Glauber dynamics of a lattice gas on the cubic lattice

Every site of the cubic lattice (each site has 6 neighbours) has a particle (●) or none (○). A configuration's weight has a factor 1/2 per bond with both ends occupied and 2/3 per particle. At rate 1 each site is redrawn given the rest. Bound the generator's least nonzero decay rate Δ, for all large periodic systems whose sides are multiples of 6 cells.

All bounds and ranges are rounded outwards (lower limits down, upper ones up). The percentage width comes from the printed bounds.

Dobrushin's bound. A one-site difference between two coupled copies heals at rate 1. It spreads to a neighbour no faster than its influence, the total variation by which it changes that neighbour's law. So Δ ≥ 1 − Σ influence. Throughout, outside neighbours are treated as independent, even if shared or adjacent, which only adds cases. A site's law, as one neighbour (the partner) changes, with one row for each value of its odds:
other neighbours | odds ●:○ without the partner | P(●) if the partner is ●, ○ | influence
●●●●● | 1:48 | 1/97, 1/49 | 48/4753
●●●●○ | 1:24 | 1/49, 1/25 | 24/1225
●●●○○ | 1:12 | 1/25, 1/13 | 12/325
●●○○○ | 1:6 | 1/13, 1/7 | 6/91
●○○○○ | 1:3 | 1/7, 1/4 | 3/28
○○○○○ | 2:3 | 1/4, 2/5 | 3/20
Here 1 − (6·0.15) gives Δ ≥ 1/10.

Pairs. Minus the generator is a sum H of projectors hₓ = 1 − (conditional average over site x), which commute unless adjacent, so H² ≥ H + Σ{h,h′} over bonds. Also {h,h′} ≥ −c(h + h′), with c the two sites' maximal correlation given the rest. The largest distinct values:
their odds without each other | joint weights | c²
2:3, 2:3 | [[2,6], [6,9]] | 18²/(8·15·8·15) = 9/400
So the largest c equals the largest influence, and this gains nothing on Dobrushin.

The coefficient of h may depend on the other sites, which h leaves alone. An exact check shows {h,h′} + ah + a′h′ ≥ 0 with these a, listed by the site's odds without its partner, for partner ●, ○:
1:48 → 0.104, 0.01; 2:3 → 0.244, 0.112; 1:24 → 0.132, 0.018; 1:12 → 0.159, 0.032; 1:6 → 0.191, 0.055; 1:3 → 0.225, 0.085
Over its bonds, a site's a add up to 6·0.104 = 0.624 amid ●●●●●●; 0.01 + 5·0.132 = 0.67 amid ●●●●●○; 2·0.018 + 4·0.159 = 0.672 amid ●●●●○○; 3·0.032 + 3·0.191 = 0.669 amid ●●●○○○; 4·0.055 + 2·0.225 = 0.67 amid ●●○○○○; 0.244 + 5·0.085 = 0.669 amid ●○○○○○; 6·0.112 = 0.672 amid ○○○○○○. The largest possible sum is 0.672, so Δ ≥ 0.328.

Clusters. A semidefinite program shares the products in H² among the bonds and the connected sets of k sites, so that each set's Σb{h,h′} + Σah is ≥ 0 for every boundary. Then Δ ≥ 1 − Σa, summed over the sets that contain a site.
k | shapes | boundary cases | Δ ≥ (each a constant) | Δ ≥ (each a depends on the neighbours) | unknowns in the latter | seconds
2 | 1 | 21 | 0.0999 | 0.332 | 12 | 0.04
3 | 1 | 126 | 0.147 | 0.344 | 41 | 0.2
4 | 3 | 830 | 0.197 | 0.351 | 95 | 9.9
Without the positive products of non-neighbours, k = 4 gives 0.341.

Upper bound. Δ ≤ ⟨H²⟩/⟨H⟩ for any test function. Take Σεₓuₓ, with u = 1, 0 on ●, ○ and ε alternating in sign. With dₓ = hₓuₓ, the ratio is 1 + 2Σ_bonds Re(ε*ε′)⟨dd′⟩/Σ_sites |ε|²⟨d²⟩. Each average lies between its extremes over all boundary conditions of a surrounding patch:
patch | ⟨d²⟩ | ⟨dd′⟩ | Δ ≤
12 sites (0.03 s) | 0.118 to 0.227 | 0.011 to 0.0308 | 0.710
14 sites (0.03 s) | 0.119 to 0.222 | 0.0111 to 0.0301 | 0.700
20 sites (0.8 s) | 0.121 to 0.202 | 0.0114 to 0.0275 | 0.662
Per cell, the last is 1 + (−6·0.0114)/(0.202). So 0.351 ≤ Δ ≤ 0.662, a width of 47% of the upper bound.